Which solvable potential comes closest to the Hellmann pseudopotential?

In the continuum in three dimensions, H = −½∇² + V(r) in atomic units, with V(r) = −1/r + 0.5e^(−0.5r)/r. With n radial nodes, bound the levels (n = 0, ℓ = 0), (n = 0, ℓ = 1), (n = 1, ℓ = 0) and (n = 0, ℓ = 2) by pointwise comparison with solvable potentials. Errors, in brackets, are relative to the binding energy.

Bounds are rounded outwards (lower ones down, upper ones up). Errors and the gap come from the printed numbers.

Let U be V plus the centrifugal term. If U − W ≥ c everywhere, min–max puts each level above c plus W's level, and U − W ≤ c puts it below. Each c is proved in interval arithmetic, for rounded parameters. Only some of the forms tried are listed. On each side the last is the best, leaving aside any that barely improves on a simpler one. Errors are measured from the middle of the node count's interval.

For n = 0, ℓ = 0, U = −1/r + 0.5e^(−0.5r)/r, and a validated node count gives −0.27122 < E < −0.27121.
- The Coulomb form, W = ½[s(s − 1)/r² − b/r], has the level ½[−b²/(2n + 2s)²]. With s = 1 and b = 1.2: W = −0.6/r and U − W ≥ −0.1097, tightest at r ≈ 1.6. Adding ½[−(1.2/2)²] ≈ −0.1800 gives E ≥ −0.290 (6.9%).
- From below, the search found no gain from moving s away from 1 in the Coulomb form.
- Kratzer, with s = 1.3 and b = 1.78: W = 0.195/r² − 0.89/r and U − W ≤ 0.0017, tightest at r ≈ 1.2 and ∞. Adding ½[−(1.78/2.6)²] ≈ −0.2343 gives E ≤ −0.232 (14%).
- The trigonometric Rosen–Morse form, W = ½[s(s − 1)α²/sin²(αr) − bα cot(αr)], has the level ½[−b²/(2n + 2s)² + α²(n + s)²] inside a wall at π/α. With α = 0.29, s = 1.03 and b = 1.13: W = 0.001299345/sin²(0.29r) − 0.16385 cot(0.29r) and U − W ≤ −0.16013, tightest at r ≈ 0.59 and 3.0. Adding ½[0.2987² − (1.13/2.06)²] ≈ −0.10584 gives E ≤ −0.2659 (2.0%).
The gap is 8.9%. This is how far the two best curves lie from U:
r | 0.49 | 1.1 | 2.2 | 3.8 | 5.8
probability inside r | 2% | 15% | 50% | 86% | 98%
Coulomb, below | 0.0921 | 0.0083 | 0.0035 | 0.0241 | 0.0455
trigonometric Rosen–Morse, above | 0.0015 | 0.0038 | 0.0014 | 0.0020 | 0.0272

For n = 0, ℓ = 1, U = −1/r + 0.5e^(−0.5r)/r + 1/r², and a validated node count gives −0.10602 < E < −0.10601.
- Coulomb, with s = 2 and b = 1.69: W = 1/r² − 0.845/r and U − W ≥ −0.02285, tightest at r ≈ 4.8. Adding ½[−(1.69/4)²] ≈ −0.089253 gives E ≥ −0.1122 (5.8%).
- The Pöschl–Teller form, W = ½[α²s(s − 1)/sinh²(αr) − α²b(b + 1) sech²(αr)], has the level ½[−α²(b − s − 2n)²] if b > s + 2n. With α = 0.2, s = 1.49 and b = 2.68: W = 0.014602/sinh²(0.2r) − 0.197248 sech²(0.2r) and U − W ≥ −0.08169, tightest at r ≈ 2.6 and 7.1. Adding ½[−(0.2·1.19)²] ≈ −0.02832 gives E ≥ −0.1101 (3.9%).
- Pöschl–Teller, with α = 0.13, s = 2 and b = 5.22: W = 0.0169/sinh²(0.13r) − 0.27435798 sech²(0.13r) and U − W ≤ 0.0003, tightest at r ≈ 5.7 and ∞. Adding ½[−(0.13·3.22)²] ≈ −0.0876 gives E ≤ −0.087 (18%).
- Kratzer, with s = 2.35 and b = 2.19: W = 1.58625/r² − 1.095/r and U − W ≤ 0.00412, tightest at r ≈ 3.6 and 11. Adding ½[−(2.19/4.7)²] ≈ −0.10856 gives E ≤ −0.1044 (1.5%).
- Trigonometric Rosen–Morse, with α = 0.063, s = 2.23 and b = 1.93: W = 0.00544328505/sin²(0.063r) − 0.060795 cot(0.063r) and U − W ≤ −0.02114, tightest at r ≈ 2.6. Adding ½[0.14049² − (1.93/4.46)²] ≈ −0.08376 gives E ≤ −0.1049 (1.1%).

For n = 1, ℓ = 0, U = −1/r + 0.5e^(−0.5r)/r, and a validated node count gives −0.09391 < E < −0.09390.
- Pöschl–Teller, with α = 0.33, s = 0.63 and b = 3.03: W = −0.012692295/sinh²(0.33r) − 0.664883505 sech²(0.33r) and U − W ≥ −0.11483, tightest at r ≈ 0.47 and 6.7. Adding ½[−(0.33·0.4)²] ≈ −0.00871 gives E ≥ −0.1236 (32%).
- Coulomb, with s = 1 and b = 1.69: W = −0.845/r and U − W ≥ −0.02285, tightest at r ≈ 4.8. Adding ½[−(1.69/4)²] ≈ −0.089253 gives E ≥ −0.1122 (19%).
- Pöschl–Teller, with α = 0.086, s = 1 and b = 6.71: W = −0.1913127018 sech²(0.086r) and U − W ≤ 0.00022, tightest at r ≈ 8.8 and ∞. Adding ½[−(0.086·3.71)²] ≈ −0.05090 gives E ≤ −0.0506 (46%).
- Kratzer, with s = 1.54 and b = 2.04: W = 0.4158/r² − 1.02/r and U − W ≤ 0.00025, tightest at r ≈ 2.3 and 42. Adding ½[−(2.04/5.08)²] ≈ −0.08063 gives E ≤ −0.0803 (14%).
- Trigonometric Rosen–Morse, with α = 0.11, s = 1.13 and b = 1.42: W = 0.000888745/sin²(0.11r) − 0.0781 cot(0.11r) and U − W ≤ −0.06049, tightest at r ≈ 0.82 and 8.8. Adding ½[0.2343² − (1.42/4.26)²] ≈ −0.028107 gives E ≤ −0.0885 (5.8%).

For n = 0, ℓ = 2, U = −1/r + 0.5e^(−0.5r)/r + 3/r², and a validated node count gives −0.053854 < E < −0.053853.
- Pöschl–Teller, with α = 0.11, s = 2.19 and b = 3.66: W = 0.015766905/sinh²(0.11r) − 0.10318638 sech²(0.11r) and U − W ≥ −0.04204, tightest at r ≈ 5.6 and 13. Adding ½[−(0.11·1.47)²] ≈ −0.01307 gives E ≥ −0.0552 (2.5%).
- Coulomb, with s = 3 and b = 1.94: W = 3/r² − 0.97/r and U − W ≥ −0.00272, tightest at r ≈ 9.0. Adding ½[−(1.94/6)²] ≈ −0.05227 gives E ≥ −0.0550 (2.1%).
- Pöschl–Teller, with α = 0.075, s = 3 and b = 7.02: W = 0.016875/sinh²(0.075r) − 0.158344875 sech²(0.075r) and U − W ≤ 0.00001, tightest at r ≈ 10 and ∞. Adding ½[−(0.075·4.02)²] ≈ −0.04545 gives E ≤ −0.0454 (16%).
- Kratzer, with s = 3.23 and b = 2.2: W = 3.60145/r² − 1.1/r and U − W ≤ 0.004345, tightest at r ≈ 3.8 and 10. Adding ½[−(2.2/6.46)²] ≈ −0.057990 gives E ≤ −0.05364 (0.40%).
- The Eckart form, W = ½[s(s − 1)α²/sinh²(αr) − bα coth(αr)], has the level ½[−b²/(2n + 2s)² − α²(n + s)²] if b > 2α(n + s)². With α = 0.0036, s = 3.23 and b = 2.2: W = 0.000046674792/sinh²(0.0036r) − 0.00396 coth(0.0036r) and U − W ≤ 0.004386, tightest at r ≈ 3.8 and 10. Adding ½[−(2.2/6.46)² − 0.011628²] ≈ −0.058057 gives E ≤ −0.05367 (0.34%).

By these comparisons, the step from (n = 0, ℓ = 1) up to (n = 1, ℓ = 0) is between −0.008 and 0.022, which leaves their order open.